Two-dimensional LiHe⁴⁺ at a bond length of 0.25 in a trap: a lower bound from the local energy, built term by term

An electron moves in the xz plane around two fixed nuclei on the z axis: A, of charge 3, at z = −0.125, and B, of charge 2, at z = 0.125. Its distances are a from A, b from B and r from the origin. A harmonic trap of frequency 8 is centred on the origin. E is the ground-state energy. In atomic units, without the constant Coulomb energy between A and B,
  H = −∇²/2 + V, with V = −3/a − 2/b + 32r².
A large variational calculation gives E ≈ −27.3086 (computed). The task is to prove a lower bound without a basis set.

Use the elliptic coordinates λ = 4(a + b) and μ = 4(a − b), and let p = λ² − μ², so that λ ≥ 1, −1 ≤ μ ≤ 1 and V = (−1 + λ² + μ²)/2 − 40λ/p + 8μ/p. The lowest state is unique and has no nodes, so it is a function of λ and μ. With Δ = ∇²,
  |∇λ|² = 64(λ² − 1)/p, |∇μ|² = 64(1 − μ²)/p, ∇λ·∇μ = 0, Δλ = 64λ/p, Δμ = −64μ/p.

The local energy of φ = exp(−S) is
  W = Hφ/φ = V + ΔS/2 − |∇S|²/2.
For any state ψ of this form, integration by parts gives ⟨ψ|H − W|ψ⟩ = ∫|∇ψ − ψ∇φ/φ|²/2 ≥ 0, so E ≥ inf W (Barta's inequality). Here S must be finite inside the region. It may have cusps, but no kink across a line, which would add a delta function to W. W is concave in the coefficients of S, so optimizing them is a convex problem with one constraint for each configuration, and only a few constraints are active. Adding a multiple of f to S changes W at the rate Δf/2 − ∇S·∇f. It can raise the best bound by at most its coefficient times the sum of these rates, weighted by the active constraints' Lagrange multipliers. Limits are for ε → 0⁺. Where W diverges, the constraint is that its leading coefficient is not negative, and the rates are those of that coefficient. The rates use the printed coefficients. Multipliers and optimized values are only computed. The multipliers add up to 1, apart from those where W diverges, and negligible ones are left out. “Proved” means that W ≥ the bound, with its denominators cleared, was verified rigorously for all configurations by Bernstein subdivision. Proved bounds are rounded down, and the gaps and their percentages come from the bounds and E as printed.

Start with S = αλ + βμ, for which
  W = −32α²(λ² − 1)/p − 32β²(1 − μ²)/p + (−1 + λ² + μ²)/2 + 8(4α − 5)λ/p + 8(1 − 4β)μ/p.
With β = 0.25 and α = 1.25, E ≥ −50 is proved, which leaves a gap of 23 to the computed E.
At the optimum, the active constraints are:
  (1) λ = 1.22, μ = 1 (on the axis, 0.028 from B): multiplier 0.5
  (2) λ = 1.22, μ = −1 (on the axis, 0.028 from A): multiplier 0.5
Constraint (1) lies on μ = 1, where
  W = −32α² + λ²/2 + 8(1 − 4β)/(λ² − 1) + 8(4α − 5)λ/(λ² − 1).

Each new term comes from a scan of simple ones, with constants sized from the variational wave function. Every candidate in turn is added, with all the coefficients roughly optimized, and one is picked by how much of the gap it closes, with a penalty for a long Δf. The other candidates shown are sampled afterwards, favouring those that gain, but leaving out any that beat it or nearly tie. Pairs of the candidates shown are tried too, though some may be skipped. A pair is kept only if it looks clearly better than those tried that include the term picked and have no tiny coefficient. The search also tries dropping a term that it added earlier, or changing any constant in it. These tries are reported only when they are adopted.

Round 1. About 60 candidates are tried for a term γf, including these:
  f = ln(3 − μ²), Δf = (128(2μ² − 1)/(3 − μ²) + 256(μ⁴ − μ²)/(3 − μ²)²)/p.
  f = ln(3 + λ² − μ²), Δf = (256(λ² − μ² − λ⁴ + μ⁴)/(3 + λ² − μ²)² − 256(1 − λ² − μ²)/(3 + λ² − μ²))/p.
  f = ln(4 − μ), Δf = (64μ/(4 − μ) − 64(1 − μ²)/(4 − μ)²)/p.
  f = 1/(3 + μ), Δf = (64μ/(3 + μ)² + 128(1 − μ²)/(3 + μ)³)/p.
  f = μ/(5 + λ), Δf = (−64μ/(5 + λ) − 64λμ/(5 + λ)² + 128μ(λ² − 1)/(5 + λ)³)/p.
  f = μ³, Δf = 192(2μ − 3μ³)/p.
  f = ln(5 + λ²μ²), Δf = −128(λ²μ² − 5)/(5 + λ²μ²)².
With all the coefficients optimized again:
  f | rates at (1), (2) | weighted sum | best γ | bound
  ln(3 − μ²) | 66, 66 | 66 | 0.41 | −31.6
  ln(3 + λ² − μ²) | 40, 40 | 40 | 0.59 | −34.1
  ln(4 − μ) | 22, −13 | 4.5 | 6.4 | −29.1
  1/(3 + μ) | 4.1, −16 | −6.0 | −3.5 | −34.2
  μ/(5 + λ) | −10, 10 | 0 | no gain (meaning under about 1% of what is left to gain)
  μ³ | −200, 200 | 0 | no gain
  ln(5 + λ²μ²) | −25, −25 | −25 | −0.24 | −44.0
Keep ln(4 − μ), so that S = αλ + βμ + γ ln(4 − μ).
With γ = 6.4, β = 1.9 and α = 0.9, E ≥ −29.15 is proved, which leaves a gap of 1.8.
At the optimum, the active constraints are:
  (1) λ = 1.32, μ = 0.66 (0.083 from B): multiplier 0.57
  (2) λ = 1.31, μ = −0.88 (0.054 from A): multiplier 0.43

Round 2. About 55 candidates are tried for a term δf, including these:
  f = μ², Δf = 128(1 − 2μ²)/p.
  f = λ², Δf = 128(2λ² − 1)/p.
  f = ln(10 + λ²), Δf = (128(2λ² − 1)/(10 + λ²) + 256(λ² − λ⁴)/(10 + λ²)²)/p.
  f = 1/(1.5 − μ), Δf = (128(1 − μ²)/(1.5 − μ)³ − 64μ/(1.5 − μ)²)/p.
With all the coefficients optimized again:
  f | rates at (1), (2) | weighted sum | best δ | bound
  μ² | 6.9, −21 | −5.1 | −0.028 | −29.03
  λ² | 35, 51 | 42 | 0.029 | −27.93
  ln(10 + λ²) | 2.1, 3.1 | 2.5 | 0.41 | −28.19
  1/(1.5 − μ) | 24, 4.8 | 16 | 0.022 | −28.82
Keep λ², so that S = αλ + βμ + γ ln(4 − μ) + δλ².
With δ = 0.029, γ = 6.2, β = 1.847 and α = 0.8394, E ≥ −27.95 is proved, which leaves a gap of 0.64.
At the optimum, the active constraints are:
  (1) λ = 1.19, μ = 0.65 (0.068 from B): multiplier 0.42
  (2) λ = 1.19, μ = −0.89 (0.038 from A): multiplier 0.3
  (3) λ = 2.7, μ = 0.7 (0.25 from B): multiplier 0.28

Round 3. About 55 candidates are tried for a term ηf, including these:
  f = 1/λ², Δf = 128(2/λ² − 3/λ⁴)/p.
  f = μ⁴/λ², Δf = 384(2μ²/λ² − μ⁴/λ⁴ − 2μ⁴/λ²)/p.
  f = ln(1 + μ²), Δf = (128(1 − 2μ²)/(1 + μ²) + 256(μ⁴ − μ²)/(1 + μ²)²)/p.
  f = 1/(3 + μ).
With all the coefficients optimized again:
  f | rates at (1), (2), (3) | weighted sum | best η | bound
  1/λ² | 24, 37, 8.0 | 23 | 0.0012 | −27.90
  μ⁴/λ² | 55, 29, 3.3 | 33 | 0.0011 | −27.90
  ln(1 + μ²) | −8.4, −32, −1.8 | −14 | −0.033 | −27.53
  1/(3 + μ) | 2.3, −5.2, 0.32 | −0.50 | −0.075 | −27.91
Keep ln(1 + μ²), so that S = αλ + βμ + γ ln(4 − μ) + δλ² + η ln(1 + μ²).
With η = −0.033, δ = 0.029, γ = 5.35, β = 1.649 and α = 0.832, E ≥ −27.54 is proved, which leaves a gap of 0.23.
At the optimum, the active constraints are:
  (1) λ = 1.2, μ = −0.1 (0.14 from A): multiplier 0.3
  (2) λ = 1.19, μ = 0.71 (0.060 from B): multiplier 0.28
  (3) λ = 2.8, μ = −0.1 (0.34 from A): multiplier 0.27
  (4) λ = 1.19, μ = −1 (on the axis, 0.024 from A): multiplier 0.15
Constraint (4) lies on μ = −1, where
  W = 64δ + λ²/2 + 8(20β − 4γ − 20η − 5)/(5(λ² − 1)) + 8(4α − 5)λ/(λ² − 1) + 64δλ²/(λ² − 1) − 32(α + 2δλ)².

Round 4. About 55 candidates are tried for a term ζf, including these:
  f = 1/λ².
  f = λμ⁴, Δf = 192λ(4μ² − 5μ⁴)/p.
  f = ln(1.5 − μ), Δf = (64μ/(1.5 − μ) − 64(1 − μ²)/(1.5 − μ)²)/p.
  f = 1/(1.5 − μ).
  f = μ⁵, Δf = 320(4μ³ − 5μ⁵)/p.
  f = μ²/(1 + μ²), Δf = (128(1 − 2μ²)/(1 + μ²) + 128(6μ⁴ − 5μ²)/(1 + μ²)² + 512(μ⁴ − μ⁶)/(1 + μ²)³)/p.
  f = μ³.
With all the coefficients optimized again:
  f | rates at (1), (2), (3), (4) | weighted sum | best ζ | bound
  1/λ² | 18, 25, 6.8, 56 | 23 | 0.0013 | −27.504
  λμ⁴ | 3.3, 87, 1.4, −330 | −24 | −0.0010 | −27.519
  ln(1.5 − μ) | −0.34, 3.3, −0.062, −31 | −3.8 | −0.045 | −27.413
  1/(1.5 − μ) | 5.6, 31, 1.0, 12 | 12 | 0.012 | −27.402
  μ⁵ | −0.45, 93, −0.082, 380 | 83 | 0.0014 | −27.480
  μ²/(1 + μ²) | 44, −21, 8.1, −38 | 3.8 | 0.026 | −27.477
  μ³ | −14, 37, −2.5, 230 | 40 | 0.0028 | −27.477
Keep 1/(1.5 − μ), so that S = αλ + βμ + γ ln(4 − μ) + δλ² + η ln(1 + μ²) + ζ/(1.5 − μ).
With ζ = 0.012, η = −0.0287, δ = 0.0293, γ = 5.39, β = 1.663 and α = 0.8286, E ≥ −27.405 is proved, which leaves a gap of 0.096.
At the optimum, the active constraints are:
  (1) λ = 1.19, μ = −0.87 (0.040 from A): multiplier 0.332
  (2) λ = 1.2, μ = −0.2 (0.13 from A): multiplier 0.3
  (3) λ = 2.8, μ = 1 (on the axis, 0.23 from B): multiplier 0.24
  (4) λ = 1.19, μ = 0.77 (0.053 from B): multiplier 0.12
  (5) λ = 1.2, μ = 1 (on the axis, 0.025 from B): multiplier 0.008

Round 5. About 50 candidates are tried for a term κf, including these:
  f = μ/λ², Δf = 192(μ/λ² − 2μ/λ⁴)/p.
  f = 1/(0.5 + λ − μ), Δf = (128(λ² − μ²)/(0.5 + λ − μ)³ − 64(λ + μ)/(0.5 + λ − μ)²)/p.
  f = ln(3 − μ²).
  f = μ³.
  f = 1/λ².
  f = μ²/λ², Δf = 128(1/λ² − 3μ²/λ⁴)/p.
With all the coefficients optimized again:
  f | rates at (1), (2), (3), (4), (5) | weighted sum | best κ | bound
  μ/λ² | −10, −13, 7.1, 0.66, 7.7 | −5.4 | no gain
  1/(0.5 + λ − μ) | 4.9, 3.2, 14, 27, −23 | 9.0 | 0.00024 | −27.401
  ln(3 − μ²) | 4.4, −17, 4.7, −0.70, 73 | −2.0 | −0.012 | −27.385
  μ³ | 2.8, −28, −14, 20, −220 | −10 | −0.0014 | −27.395
  1/λ² | 35, 18, 7.7, 28, 58 | 23 | 0.0013 | −27.377
  μ²/λ² | 8.2, 35, 6.5, 6.8, −43 | 15 | 0.00084 | −27.396
Keep 1/λ², so that S = αλ + βμ + γ ln(4 − μ) + δλ² + η ln(1 + μ²) + ζ/(1.5 − μ) + κ/λ².
With κ = 0.0014, ζ = 0.012, η = −0.0287, δ = 0.0283, γ = 5.384, β = 1.6613 and α = 0.83216, E ≥ −27.381 is proved, which leaves a gap of 0.072.
At the optimum, the active constraints are:
  (1) λ = 2.37, μ = 0.76 (0.20 from B): multiplier 0.356
  (2) λ = 1.25, μ = −0.87 (0.048 from A): multiplier 0.33
  (3) λ = 1, μ = −0.17 (between A and B, 0.10 from A): multiplier 0.2
  (4) λ = 1.26, μ = 0.76 (0.063 from B): multiplier 0.08
  (5) λ = 1, μ = −0.87 (between A and B, 0.016 from A): multiplier 0.02
  (6) λ = 2.4, μ = −0.9 (0.19 from A): multiplier 0.009
  (7) λ = 2.4, μ = −0.2 (0.28 from A): multiplier 0.005
  (8) λ = 1 + ε, μ = 1 (at B): εW → 16α − 16β + 16γ/3 + 32δ − 64ζ − 16η − 32κ − 16, multiplier 0.11
Constraint (3) lies on λ = 1, where
  W = μ²/2 + 64η/(1 + μ²) − 64ημ²/((1 + μ²)(1 − μ²)) − 128ημ²/(1 + μ²)² + 8(4α + 8δ − 8κ − 5)/(1 − μ²) + 8(1 − 4β)μ/(1 − μ²) − 128ζμ/((1 − μ²)(3 − 2μ)²) + 32γμ/((1 − μ²)(4 − μ)) + 512ζ/(3 − 2μ)³ − 32γ/(4 − μ)² − 32(β + 2ημ/(1 + μ²) + 4ζ/(3 − 2μ)² − γ/(4 − μ))².

Round 6. About 45 candidates are tried for a term νf, including these:
  f = μ²/(1 + μ²).
  f = 1/(0.5 + λ + μ), Δf = (64(μ − λ)/(0.5 + λ + μ)² + 128(λ² − μ²)/(0.5 + λ + μ)³)/p.
  f = μ⁴, Δf = 256(3μ² − 4μ⁴)/p.
  f = μ²/(0.5 + μ²), Δf = (128(1 − 2μ²)/(0.5 + μ²) + 128(6μ⁴ − 5μ²)/(0.5 + μ²)² + 512(μ⁴ − μ⁶)/(0.5 + μ²)³)/p.
With all the coefficients optimized again:
  f | best ν | bound
  μ²/(1 + μ²) | 0.0085 | −27.372
  1/(0.5 + λ + μ) | no gain
  μ⁴ | 0.0018 | −27.358
  μ²/(0.5 + μ²) | 0.0016 | −27.372
Keep μ⁴, so that S = αλ + βμ + γ ln(4 − μ) + δλ² + η ln(1 + μ²) + ζ/(1.5 − μ) + κ/λ² + νμ⁴.
With ν = 0.0019, κ = 0.0014, ζ = 0.016, η = −0.0168, δ = 0.0283, γ = 5.79, β = 1.7607 and α = 0.8318, E ≥ −27.361 is proved, which leaves a gap of 0.052.

In all, S = 0.8318λ + 1.7607μ + 5.79 ln(4 − μ) + 0.0283λ² − 0.0168 ln(1 + μ²) + 0.016/(1.5 − μ) + 0.0014/λ² + 0.0019μ⁴
gives E ≥ −27.361. The gap is 0.23% of the first one. Optimized, all the terms give −27.358, and leaving out one that was added earlier would give:
  without ln(4 − μ): −28.11
  without λ²: −28.04
  without ln(1 + μ²): −27.415
  without 1/(1.5 − μ): −27.484
  without 1/λ²: −27.383